The dipole moment μ_z of XeO₃ from energy bounds alone

XeO₃ has three equal bonds from Xe, spaced evenly about the z axis at the polar angle ∠OXez, one of them in the yz plane. It has Xe–O = 1.77 Å and ∠OXez = 68°. Ĥ is the Coulomb Hamiltonian of 8 electrons (42 more are frozen) in 7 orbitals: 8e⁴ 1a₂² 8a₁² of Hartree–Fock (RHF) in def2-TZVP (whose core potential replaces a further 28 electrons, not counted in the labels), and the span of their 3 most occupied MP2 natural virtuals. Its rounded integrals define a finite-basis problem, not the continuum one. Energies are in mEh, with totals counted from E(RHF) = −552.472 Eh. The Fock levels are 8e −526, 1a₂ −522, 8a₁ −485, 9a₁ 228 and 9e 255. Percentages are uncertified weights of vectors in excitations i → a of the RHF determinant (only the largest are listed).

ψ is the lowest of 254 ¹A′ states (in Cs), and A is the dipole moment μ_z, Σqz over all charges q, about the centre of nuclear charge (in D). Operators are projected on these states. Enclose ⟨A⟩ in ψ from the concavity of the lowest energy of Ĥ + λA, using a sharp floor under the second level and these trial states, found anew at each λ in fixed orbitals: configuration interaction truncated by excitation rank. Bounds are rounded outwards. Widths are taken from the printed bounds; other table entries, intermediate steps and diagnostics use unrounded values.

As exceptions, the worked example's bounds on ⟨A⟩, its δ, each λ* and ratios quoted in the text come from the printed numbers. The Ritz bound U is rounded up, and Temple's L down.

Shell by shell, RHF gives 9.164 (frozen electrons) − 4×1.882 (8e) − 2×2.057 (1a₂) − 2×0.802 (8a₁) ≈ −4.08. A's spectrum lies between A₋ = −7.18 and A₊ = 1.72. With ψ as a trial state, the lowest ¹A′ level of Ĥ + λ(A + 4.08) obeys E₀(λ) ≤ E₀(0) + λ(⟨A⟩ + 4.08). So ⟨A⟩ is enclosed by a Ritz bound U ≥ E₀(0) and Temple's L = E − σ²/(β − E) ≤ E₀(±λ), where E and σ are a trial state's mean energy and spread. β is the second level (at λ = 0, 94% 8a₁ → 9a₁) rounded down, and is proved by an untimed Cholesky factorization after lifting the lowest state. λ is in mEh per D.

CISDT (131 functions) has U = −55.06. At λ = 100, L = −62.228 − 56.836²/(195 + 62.228) ≈ −74.79, so ⟨A⟩ ≥ −4.08 + (−74.79 + 55.06)/100 ≈ −4.28. At λ = −100, L = −62.131 − 58.899²/(252 + 62.131) ≈ −73.18, so ⟨A⟩ ≤ −4.08 + (−55.06 + 73.18)/100 ≈ −3.89.
λ | E | σ | β | L | ⟨A⟩
−500 | −773.63 | 182 | −908 | none | –
−200 | −80.31 | 68.3 | 98 | −106.48 | ≤ −3.82
−100 | −62.13 | 58.9 | 252 | −73.18 | ≤ −3.89
−50 | −57.33 | 56.7 | 325 | −65.75 | ≤ −3.86
−20 | −55.64 | 56.0 | 360 | −63.18 | ≤ −3.67
0 | −55.07 | 55.7 | 333 | −63.06 | –
20 | −55.01 | 55.6 | 305 | −63.59 | ≥ −4.51
50 | −56.08 | 55.7 | 264 | −65.78 | ≥ −4.30
100 | −62.23 | 56.8 | 195 | −74.79 | ≥ −4.28
200 | −110.63 | 62.0 | 65 | −132.52 | ≥ −4.47
500 | −785.82 | 105 | −375 | −812.64 | ≥ −5.60

Summed over excited states, the uncertified curvature −E₀″(0) is χ = 2×0.443²/390 (94% 8a₁ → 9a₁) + 2×0.121²/468 (93% 8e → 9e) + 2×0.139²/1045 (31% 8e 1a₂ → 9e²) + 2×0.216²/1248 (16% 8e 8a₁² → 9a₁² 9e) + … ≈ 0.00130. If the uncertainty δ = U − L(0) = 8.00 and χ stayed constant, ±λ would give a width of 2δ/λ + χλ, which is least, 0.29, at λ* = √(16.00/0.00130) ≈ 110. Of the actual 0.39, rounding aside, about 54% comes from the errors of L, 39% from curvature and the rest from the error of U.

For each trial space, trying round λ in a range set by λ*, the excitation gap and A's spread, and with the width in units of 0.0214, the distance from RHF's −4.0826 to the uncertified true −4.0612:
trial | dimension | ms each | δ | λ* | best λ tried | lower | upper | width
RHF | 1 | <0.1 | 200 | 550 | ±100 | A₋ | −1.4 | 270
CISD | 49 | 0.4 | 10 | 120 | ±100 | −4.33 | −3.84 | 23
CISDT | 131 | 1 | 8.0 | 110 | ±100 | −4.28 | −3.89 | 18
CISDTQ | 218 | 2 | 0.11 | 13 | ±10 | −4.080 | −4.042 | 1.8
CISDTQ5 | 248 | 3 | 0.043 | 8.1 | ±10 | −4.073 | −4.050 | 1.1

From CISDT to CISDTQ5, δ shrinks 190-fold and the width 17-fold. The RHF value, −4.0826, is first excluded by CISDTQ, and CISDTQ5 proves that correlation in this space raises ⟨A⟩ by 0.009 to 0.033 D. ⟨A⟩ is negative, as RHF is the first to prove. Of the uncertified shift, 0.0214, changes of occupation (chiefly 8e −0.061, 1a₂ −0.026, 8a₁ −0.015, 9a₁ +0.041 and 9e +0.061) supply 0.0534. The other −0.0320 is off-diagonal, A_pq times the density matrix, with its largest terms from 8a₁–9a₁ (2×0.275×(−0.0697) ≈ −0.038) and 8e–9e (4×0.0295×0.0536 ≈ 0.0063).

Varying ∠OXez, with new orbitals but λ kept near its best value above, CISDTQ5 gives:
∠OXez | RHF value | β − U | δ | λ | lower | upper
55° | −6.197 | 387 | 0.020 | ±5 | −6.126 | −6.102
68° | −4.083 | 390 | 0.043 | ±10 | −4.073 | −4.050
75° | −2.511 | 292 | 0.077 | ±20 | −2.527 | −2.507
85° | −0.346 | 164 | 0.20 | ±10 | −0.298 | −0.219

So ⟨A⟩ rises at each step from 55° to 85°.